A ladder of bounds on the lowest ¹Σ⁺, ³Σ⁺ and ³Π levels of BeH₃⁵⁺ (line with spacings R, 2R and R, R = 1.25 bohr)

Two electrons move in the continuum around fixed nuclei: H(1), Be, H(2) and H(3) lie on a line in that order, with spacings R, 2R and R, where R = 1.25. In atomic units Ĥ = h₁ + h₂ + 1/r₁₂, with h = −∇²/2 − 1/r_H(1) − 4/r_Be − 1/r_H(2) − 1/r_H(3). Energies omit the nuclear repulsion, 1/1.25 + 4/1.25 + 4/2.5 + 1/3.75 + 4/3.75 + 1/5 ≈ 7.133. The point group is C∞v, of whose rotations about the z axis only multiples of 45° are used to sort the states. In each of the sectors ¹Σ⁺ (totally symmetric), ³Σ⁺ and ³Π (transforming like x), the levels are E₀ ≤ E₁ ≤ …, with each multiplet counted once. Enclose E₀.

Bounds are rounded outwards (lower ones and ρ down, upper ones up). Percentage gaps come from the printed numbers.

The simplest bound unites the centres. With the hydrogen-like g_A = −∇²/2 − 7/r_A, h = (1/7)g_H(1) + (4/7)g_Be + (1/7)g_H(2) + (1/7)g_H(3), so dropping the repulsion and filling each g's shells gives at least −49 for singlets (1s²) and −30.625 for triplets (1s 2s). The states of h below −1.48 are counted by the eigenvalues above 1 of its Birman–Schwinger kernel. Expanding that in 1540 Sturmians, with a bound on the rest, shows that eigenvalue number 19 is at most 0.95, so there are only 18: 8×σ + 4×π + δ. Gaussian orbitals |i⟩ approximate those, and 7×σ + 3×π + δ more allow for correlation. Bounds on their residuals prove h ≥ Σ eᵢ|i⟩⟨i| − 1.48(1 − P), where P projects on all 33. These are the main ones used below, with their radius about the centre of charge, their mean inverse distance from each kind of centre (which shows where they sit) and their e:

orbital | √⟨r²⟩ | ⟨1/r_H(1)⟩ | ⟨1/r_Be⟩ | ⟨1/r_H(2)⟩ | ⟨1/r_H(3)⟩ | e
1σ | 0.842 | 0.81 | 4.00 | 0.40 | 0.27 | −9.471
2σ | 1.79 | 1.43 | 1.06 | 0.33 | 0.23 | −3.790
3σ | 1.49 | 0.47 | 0.91 | 0.70 | 0.40 | −3.381
1π | 1.47 | 0.67 | 1.06 | 0.38 | 0.26 | −3.290
4σ | 2.3 | 0.33 | 0.55 | 1.09 | 0.84 | −2.804
5σ | 2.4 | 0.67 | 0.57 | 0.46 | 0.47 | −2.127
2π | 2.2 | 0.45 | 0.51 | 0.51 | 0.36 | −2.094
3π | 2.9 | 0.48 | 0.55 | 0.31 | 0.24 | −1.808
4π | 3.0 | 0.35 | 0.39 | 0.45 | 0.42 | −1.547

¹Σ⁺ has 15·16/2 (σ⊗σ) + 7·8/2 (π⊗π) + 2·3/2 (δ⊗δ) = 151 configurations. ³Σ⁺ has 15·14/2 (σ⊗σ) + 7·6/2 (π⊗π) + 2·1/2 (δ⊗δ) = 127 configurations. ³Π has 15·7 (σ⊗π) + 7·2 (π⊗δ) = 119 configurations. Without repulsion a configuration has its bare energy, the sum of its e. A state with an electron outside P is only known to lie above −9.471 − 1.48 = −10.951, a ceiling on every bound from these orbitals. Bazley's projection restores part of the repulsion: by Cauchy–Schwarz, 1/r₁₂ is at least the operator that is (Q r₁₂ Q)⁻¹ on a set Q of configurations and 0 elsewhere, so that replacement lowers every level.

Alone in Q, a configuration is lifted by 1/⟨r₁₂⟩, which is less than its true ⟨1/r₁₂⟩, while the others stay at their bare energies. The lowest few are:

sector | configuration | bare | ⟨r₁₂⟩ | bare + 1/⟨r₁₂⟩ | ⟨1/r₁₂⟩
¹Σ⁺ | (1σ)² | −9.471 − 9.471 = −18.942 | 0.5472 | −17.11 | 2.50
¹Σ⁺ | 1σ 2σ | −9.471 − 3.790 = −13.261 | 1.223 | −12.44 | 1.08
¹Σ⁺ | 1σ 3σ | −9.471 − 3.381 = −12.852 | 1.654 | −12.25 | 0.863
¹Σ⁺ | 1σ 4σ | −9.471 − 2.804 = −12.275 | 2.628 | −11.89 | 0.540
³Σ⁺ | 1σ 2σ | −9.471 − 3.790 = −13.261 | 1.290 | −12.49 | 0.914
³Σ⁺ | 1σ 3σ | −9.471 − 3.381 = −12.852 | 1.678 | −12.26 | 0.723
³Σ⁺ | 1σ 4σ | −9.471 − 2.804 = −12.275 | 2.640 | −11.90 | 0.485
³Σ⁺ | 1σ 5σ | −9.471 − 2.127 = −11.598 | 2.260 | −11.16 | 0.561
³Π | 1σ 1π | −9.471 − 3.290 = −12.761 | 1.262 | −11.97 | 0.953
³Π | 1σ 2π | −9.471 − 2.094 = −11.565 | 2.306 | −11.13 | 0.510
³Π | 1σ 3π | −9.471 − 1.808 = −11.279 | 2.522 | −10.88 | 0.517
³Π | 1σ 4π | −9.471 − 1.547 = −11.018 | 3.152 | −10.70 | 0.384

With Q made of all configurations of the lowest orbitals (22 s in all), each sector's first two levels are bounded as follows:

orbitals | size of Q in ¹Σ⁺ | E₀ ≥ | E₁ ≥ | size of Q in ³Σ⁺ | E₀ ≥ | E₁ ≥ | size of Q in ³Π | E₀ ≥ | E₁ ≥
1 | 1 | −17.115 | −13.261 | 0 | −13.261 | −12.852 | 0 | −12.761 | −11.565
2 | 3 | −17.098 | −12.852 | 1 | −12.852 | −12.486 | 0 | −12.761 | −11.565
3 | 6 | −17.066 | −12.430 | 3 | −12.482 | −12.275 | 0 | −12.761 | −11.565
5 | 7 | −17.062 | −12.429 | 3 | −12.482 | −12.275 | 3 | −11.964 | −11.565
7 | 16 | −17.048 | −12.424 | 10 | −12.478 | −12.254 | 5 | −11.963 | −11.565
12 | 25 | −17.046 | −12.398 | 16 | −12.458 | −12.253 | 14 | −11.959 | −11.279
18 | 47 | −17.027 | −12.392 | 34 | −12.453 | −12.246 | 36 | −11.934 | −11.124
25 | 84 | −16.994 | −12.384 | 66 | −12.447 | −12.238 | 65 | −11.906 | −11.120
33 | 151 | −16.772 | −12.320 | 127 | −12.405 | −12.227 | 119 | −11.881 | −11.105

For a normalized ψ of K symmetrized correlated Gaussians, λ = ⟨Ĥ⟩ is an upper bound and r = (Ĥ − λ)ψ is the residual. If λ < ρ ≤ E₁, then (Ĥ − E₀)(Ĥ − ρ) ≥ 0, which gives Temple's E₀ ≥ λ − ‖r‖²/(ρ − λ). Even with half its kinetic energy, h is certified to stay above −19.8. So with T the electrons' kinetic energy and any s > 0, Ĥ + c ≥ (T + s)/2 for c = 39.6 + s/2. Dividing the product by Ĥ + c discounts the residual's short wavelengths, and gives the weighted bound E₀ ≥ λ − μ(ρ + c)/(ρ − λ) for a certified μ ≥ 2⟨r|(T + s)⁻¹|r⟩. Both norms are rounded up far enough to cover the rounding of λ.

¹Σ⁺ has ρ = −12.32, s = 10 and c = 44.6:

K | λ | ‖r‖² | μ | Temple's bound | weighted bound | seconds
2 | −16.255 | 119 | 0.711 | −46.5 | −22.088 | 0.1
4 | −16.503 | 83.1 | 0.201 | −36.4 | −18.055 | 0.2
8 | −16.582 | 39.4 | 0.0272 | −25.83 | −16.789 | 0.4
16 | −16.5934 | 18.7 | 0.00422 | −20.97 | −16.6253 | 0.9
32 | −16.59505 | 6.58 | 0.000416 | −18.14 | −16.59820 | 2.4
64 | −16.595210 | 2.39 | 2.94×10⁻⁵ | −17.155 | −16.595432 | 6.2
128 | −16.5952206 | 1.27 | 2.11×10⁻⁶ | −16.893 | −16.5952366 | 17

In the last row ρ − λ = 4.2752206, so the weighted bound subtracts 2.11×10⁻⁶·32.28/4.2752206 ≤ 0.0000160.

³Σ⁺ has ρ = −12.227, s = 10 and c = 44.6:

K | λ | ‖r‖² | μ | Temple's bound | weighted bound | seconds
4 | −12.206 | 54.9 | 0.196 | no bound | no bound | 0.2
8 | −12.327 | 40.4 | 0.0863 | −416.4 | −40.265 | 0.5
16 | −12.374 | 22.5 | 0.0267 | −165.5 | −18.254 | 1.2
32 | −12.388 | 10.5 | 0.00608 | −77.7 | −13.611 | 2.6
64 | −12.391 | 6.37 | 0.000881 | −51.3 | −12.565 | 5.4
128 | −12.3918 | 2.28 | 8.41×10⁻⁵ | −26.3 | −12.4084 | 15
256 | −12.39187 | 1.03 | 1.20×10⁻⁵ | −18.64 | −12.39423 | 52

In the last row ρ − λ = 0.16487, so the weighted bound subtracts 1.20×10⁻⁵·32.373/0.16487 ≤ 0.00236.

³Π has ρ = −11.105, s = 10 and c = 44.6 (its Gaussians also reach ³Φ, which Bazley's bound puts above −10.951):

K | λ | ‖r‖² | μ | Temple's bound | weighted bound | seconds
4 | −11.780 | 51.8 | 0.152 | −88.6 | −19.323 | 0.3
8 | −11.850 | 28.5 | 0.0280 | −50.2 | −13.109 | 0.7
16 | −11.865 | 13.8 | 0.00755 | −30.1 | −12.198 | 1.5
32 | −11.8692 | 5.96 | 0.00120 | −19.67 | −11.9218 | 3.6
64 | −11.86973 | 2.81 | 0.000191 | −15.55 | −11.87810 | 8.8
128 | −11.86980 | 1.46 | 3.89×10⁻⁵ | −13.78 | −11.87151 | 26
256 | −11.869814 | 1.33 | 1.52×10⁻⁵ | −13.61 | −11.870480 | 86

In the last row ρ − λ = 0.764814, so the weighted bound subtracts 1.52×10⁻⁵·33.495/0.764814 ≤ 0.000666.

Here are the lower bounds together. In brackets is each one's gap to the best upper bound, relative to the ionization energy (the ion's ground energy, from a separate trial function, less this level's upper bound: −9.469 + 16.595 = 7.126 for ¹Σ⁺, −9.469 + 12.391 = 2.922 for ³Σ⁺, −9.469 + 11.869 = 2.400 for ³Π).

method | ¹Σ⁺ | ³Σ⁺ | ³Π
united centres | −49 (455%) | −30.625 (624%) | −30.625 (781%)
bare | −18.942 (33%) | −13.261 (30%) | −12.761 (37%)
Bazley, one configuration | −17.115 (7.3%) | −12.852 (16%) | −11.969 (4.1%)
Bazley, 33 orbitals | −16.772 (2.5%) | −12.405 (0.45%) | −11.881 (0.47%)
Temple | −16.893 (4.2%) | −18.64 (214%) | −13.61 (73%)
weighted | −16.5952366 (0.00022%) | −12.39423 (0.081%) | −11.870480 (0.028%)
E₀ ∈ | [−16.5952366, −16.5952206] | [−12.39423, −12.39187] | [−11.870480, −11.869814]

³Σ⁺ − ¹Σ⁺ is in [4.2009906, 4.2033666], and the first row whose bound on ³Σ⁺ proves that order is "bare". ³Π − ¹Σ⁺ is in [4.7247406, 4.7254226], and the first row whose bound on ³Π proves that order is "bare". Adding at least 7.133 for the centres puts ¹Σ⁺ above −9.463, at least 4.134 above separated ground-state Be²⁺ + H⁺ + H⁺ + H⁺ (at most −(4 − 5/16)² ≤ −13.597, by a screened 1s² trial function). Adding at least 7.133 for the centres puts ³Σ⁺ above −5.262, at least 3.238 above separated ground-state Be³⁺ + H + H⁺ + H⁺ (−8 − 1/2 = −8.5). The lowest triplet is ³Σ⁺, as the same methods give ³Π ≥ −11.870480 and at least −10.951 in every other sector. The last trial functions have these means, which are not bounds (Σ runs over the electrons, and equivalent centres are averaged):

state | kinetic energy | r₁₂ | 1/r₁₂ | Σ1/r_H(1) | Σ1/r_Be | Σ1/r_H(2) | Σ1/r_H(3)
¹Σ⁺ | 13.641 | 0.620 | 2.188 | 1.620 | 7.369 | 0.797 | 0.532
³Σ⁺ | 9.835 | 1.45 | 0.813 | 2.186 | 4.900 | 0.748 | 0.506
³Π | 9.493 | 1.47 | 0.822 | 1.431 | 4.863 | 0.774 | 0.526